Delsarte–Yudin bounds for 48 particles on the sphere S² with the Gaussian core exp(−10r²)

N = 48 classical particles lie on the unit sphere in ℝ³, and r is the chord between two. The energy E sums exp(−10r²) over all 1128 pairs, and E₀ is its minimum.

Bounds are rounded outwards (lower ones down, upper ones up). Gaps come from the printed bounds, and shares of the gap are rounded so that they add up.

With t = x·y = 1 − r²/2, a pair has f(t) = exp(20t − 20). The zonal polynomials of S² are P₁ = t, P₂ = (3t² − 1)/2, P₃ = (5t³ − 3t)/2, P₄ = (35t⁴ − 30t² + 3)/8, P₅ = (63t⁵ − 70t³ + 15t)/8, P₆ = (231t⁶ − 315t⁴ + 105t² − 5)/16, P₇ = (429t⁷ − 693t⁵ + 315t³ − 35t)/16, … By the addition theorem, each structure factor S_k = 1 + (1/24) Σ_pairs P_k(t) is a sum of squares. For h = Σ c_k P_k,
E = 1152 c₀ − 24 h(1) + Σ_pairs (f − h) + 24 Σ_(k≥1) c_k S_k,
so E₀ ≥ 1152 c₀ − 24 h(1) if h ≤ f and c₁, c₂, … ≥ 0.

Where should h touch f? The uniform moments are ⟨t^j⟩ = 0, 1/3, 0, 1/5, 0, 1/7, 0, 1/9, 0, … If S₁ to S_m vanished, a particle's 47 partners would have Σ t^j = 48⟨t^j⟩ − 1 = −1, 15, −1, 43/5, −1, 41/7, −1, 13/3, −1, … up to j = m. Rule m, the Gauss or Radau quadrature for these sums, puts w partners at each root t of a polynomial. As f's derivatives are nonnegative, its Hermite interpolant there is an h ≤ f. Each has c_k ≥ 0, and proves E₀ ≥ 24 Σ w f. The last column is the rule's own 1 + Σ w P_(m+1)(t), which no real configuration can make negative. The table skips some m, and its entries are calculated from the unrounded t and w.
m | polynomial | t (w) | f(t) | lower bound | S_(m+1)
1 | 47t + 1 | −0.021 (47) | 1.347×10⁻⁹ | 1×10⁻⁶ | −22
2 | (t + 1)(23t − 7) | −1 (11.73), 7/23 (35.27) | 4.2×10⁻¹⁸, 9.071×10⁻⁷ | 0.0007 | −24
3 | 22t² + t − 7 | −0.587 (23.44), 0.542 (23.56) | 1.634×10⁻¹⁴, 0.0001048 | 0.05 | −17
4 | (t + 1)(35t² − 12t − 7) | −1 (5.2), −0.308 (24), 0.650 (17.8) | 4.2×10⁻¹⁸, 4.396×10⁻¹², 0.0009187 | 0.39 | −17
6 | (t + 1)(105t³ − 35t² − 45t + 7) | −1 (2.91), −0.588 (15.31), 0.146 (18.12), 0.775 (10.66) | 4.2×10⁻¹⁸, 1.606×10⁻¹⁴, 3.839×10⁻⁸, 0.01116 | 2.85 | −13
7 | 280t⁴ + 35t³ − 225t² − 15t + 21 | −0.866 (8.06), −0.363 (15.12), 0.295 (15.2), 0.809 (8.63) | 6.2×10⁻¹⁷, 1.453×10⁻¹², 7.542×10⁻⁷, 0.02181 | 4.51 | −10
9 | 483t⁵ + 105t⁴ − 490t³ − 70t² + 95t + 5 | −0.911 (5.38), −0.563 (10.89), −0.051 (13.02), 0.466 (11.21), 0.842 (6.5) | 2.5×10⁻¹⁷, 2.654×10⁻¹⁴, 7.374×10⁻¹⁰, 2.317×10⁻⁵, 0.04233 | 6.609 | −6.6
10 | (t + 1)(693t⁵ − 105t⁴ − 630t³ + 70t² + 105t − 5) | −1 (1.23), −0.818 (7.1), −0.436 (10.84), 0.047 (11.83), 0.510 (9.97), 0.849 (6.04) | 4.2×10⁻¹⁸, 1.6×10⁻¹⁶, 3.378×10⁻¹³, 5.253×10⁻⁹, 5.540×10⁻⁵, 0.04833 | 7.013 | −4.4
11 | 462t⁶ + 231t⁵ − 525t⁴ − 210t³ + 140t² + 35t − 5 | −0.943 (3.5), −0.710 (7.52), −0.336 (10.12), 0.107 (10.77), 0.531 (9.25), 0.851 (5.85) | 1.3×10⁻¹⁷, 1.4×10⁻¹⁵, 2.482×10⁻¹², 1.736×10⁻⁸, 8.419×10⁻⁵, 0.05084 | 7.151 | 0.97
At m = 12, the rule has a root outside (−1, 1). Rule 11 has S₁₃ = 12, S₁₄ = 0.42, S₁₅ = −4.4, S₁₆ = 1.3, S₁₇ = −0.59.

For an explicit h of degree 6, round the nodes to −1, −0.6, −0.6, 0.1, 0.1, 0.8, 0.8 (doubled where h is tangent). Calculated unrounded and shown to 5 decimals (or to one digit where that would give 0), f's divided differences are
order 0: 4×10⁻¹⁸, 1×10⁻¹⁴, 1×10⁻¹⁴, 2×10⁻⁸, 2×10⁻⁸, 0.01832, 0.01832
order 1: 3×10⁻¹⁴, 3×10⁻¹³, 2×10⁻⁸, 3×10⁻⁷, 0.02617, 0.36631
order 2: 6×10⁻¹³, 3×10⁻⁸, 4×10⁻⁷, 0.03738, 0.48593
order 3: 3×10⁻⁸, 5×10⁻⁷, 0.0267, 0.64078
order 4: 5×10⁻⁷, 0.01907, 0.43863
order 5: 0.01059, 0.29969
order 6: 0.16061
h = 4×10⁻¹⁸ + (3×10⁻¹⁴)(t + 1) + (6×10⁻¹³)(t + 1)(t + 0.6) + (3×10⁻⁸)(t + 1)(t + 0.6)² + (5×10⁻⁷)(t + 1)(t + 0.6)²(t − 0.1) + 0.01059(t + 1)(t + 0.6)²(t − 0.1)² + 0.16061(t + 1)(t + 0.6)²(t − 0.1)²(t − 0.8)
= −0.00042 + 0.00723t − 0.01731t² − 0.12197t³ − 0.0543t⁴ + 0.20332t⁵ + 0.16061t⁶
= 0.00589 + 0.02118 P₁ + 0.03391 P₂ + 0.04158 P₃ + 0.03765 P₄ + 0.02582 P₅ + 0.01112 P₆.
Here f − h = (t + 1)(t + 0.6)²(t − 0.1)²(t − 0.8)² f⁽⁷⁾(ξ)/5040 ≥ 0, h(1) = 0.17715 and E₀ ≥ 2.5.

Rule 11 violates S₁₅ ≥ 0. Linear programs go further, with h ≤ f proved in interval arithmetic.
degree | k > 11 held at S_k ≈ 0 | nearest shells t (w) with w ≥ 0.01, uncertified | lower bound | next S_k ≤ −0.002 (k ≤ 32) | seconds
15 | 15 | 0.132 (9.8), 0.535 (9.04), 0.851 (5.81) | 7.168 | S₁₆ = −2.7 | 0.06
16 | 14, 15, 16 | 0.154 (8.43), 0.538 (8.92), 0.852 (5.8) | 7.174 | S₁₇ = −4.6 | 0.07
17 | 14, 15, 16, 17 | 0.281 (3.71), 0.547 (8.28), 0.852 (5.76) | 7.193 | S₁₈ = −2.3 | 0.05
18 | 14, 15, 16, 17, 18 | 0.344 (3.31), 0.554 (7.7), 0.852 (5.74) | 7.203 | S₁₉ = −3.9 | 0.09
32 | 14, 15, 16, 17, 18, 19, 20, 21, 24, 28, 29, 30, 31, 32 | 0.456 (4.91), 0.583 (5.03), 0.853 (5.68) | 7.220 | – | 0.2

The best of 1000 numerical descents has, numerically, the point group O and 2 kinds of site (24 + 24), with t from −0.99 to 0.870. Its verified energy gives 7.220 ≤ E₀ ≤ 7.344. Relative to the upper bound, the gap is 100% at degree 1, 100% at 2, 99% at 3, 95% at 4, 61% at 6, 39% at 7, 10% at 9, 4.5% at 10, 2.6% at 11, 2.4% at 15, 2.3% at 16, 2.1% at 17, 1.9% at 18 and 1.7% at 32.

Of the remaining gap of 0.124, Σ (f − h) supplies 45.9% (all shares are uncertified, and from unrounded values). Here the trial's pairs are assigned to the relaxed optimum's nearest shell in t, for the first 7 of 14:
r | partners, relaxed | partners, trial | share of gap
0.542 | 5.68 | 6 | 44.6%
0.913 | 5.03 | 4.5 | 0.6%
1.043 | 4.91 | 5 | 0.2%
1.203 | 0.043 | 1 | under 0.1%
1.325 | 8.01 | 7.5 | 0.1%
1.464 | 3.65 | 3.5 | 0.1%
1.613 | 2.16 | 2 | under 0.1%
The S_k supply 54.1%, with 6.5% from those that the next table leaves out. Forbidding P_k at degree 32 adds the last column to the relative gap. A 0 means zero within the solvers' tolerance.
k | c_k | relaxed S_k | trial S_k | share of gap | loss
1 | 0.0516 | 0 | 0 | 0% | 98%
2 | 0.0763 | 0 | 0 | 0% | 98%
8 | 0.0290 | 0 | 0.041 | 23.0% | 30%
9 | 0.0156 | 0 | 0.0013 | 0.4% | 17%
10 | 0.00662 | 0 | 0.0054 | 0.7% | 7.2%
11 | 0.00178 | 0 | 0 | 0% | 1.6%
12 | 0 | 3.3 | 4.6 | 0% | 0
13 | 0 | 7.6 | 5.5 | 0% | 0
14 | 0.000651 | 0 | 0.0079 | 0.1% | 0.083%
16 | 0.00141 | 0 | 0.77 | 21.0% | 0.34%
17 | 0.00122 | 0 | 0.10 | 2.4% | 0.36%

No slack term can exceed the gap, so a ground state has every r ≥ 0.28 (by interval bounds on the last f − h; the trial's least is 0.510) and S₁ ≤ 0.124/(24c₁) ≤ 0.11, or |Σx| ≤ 2.3.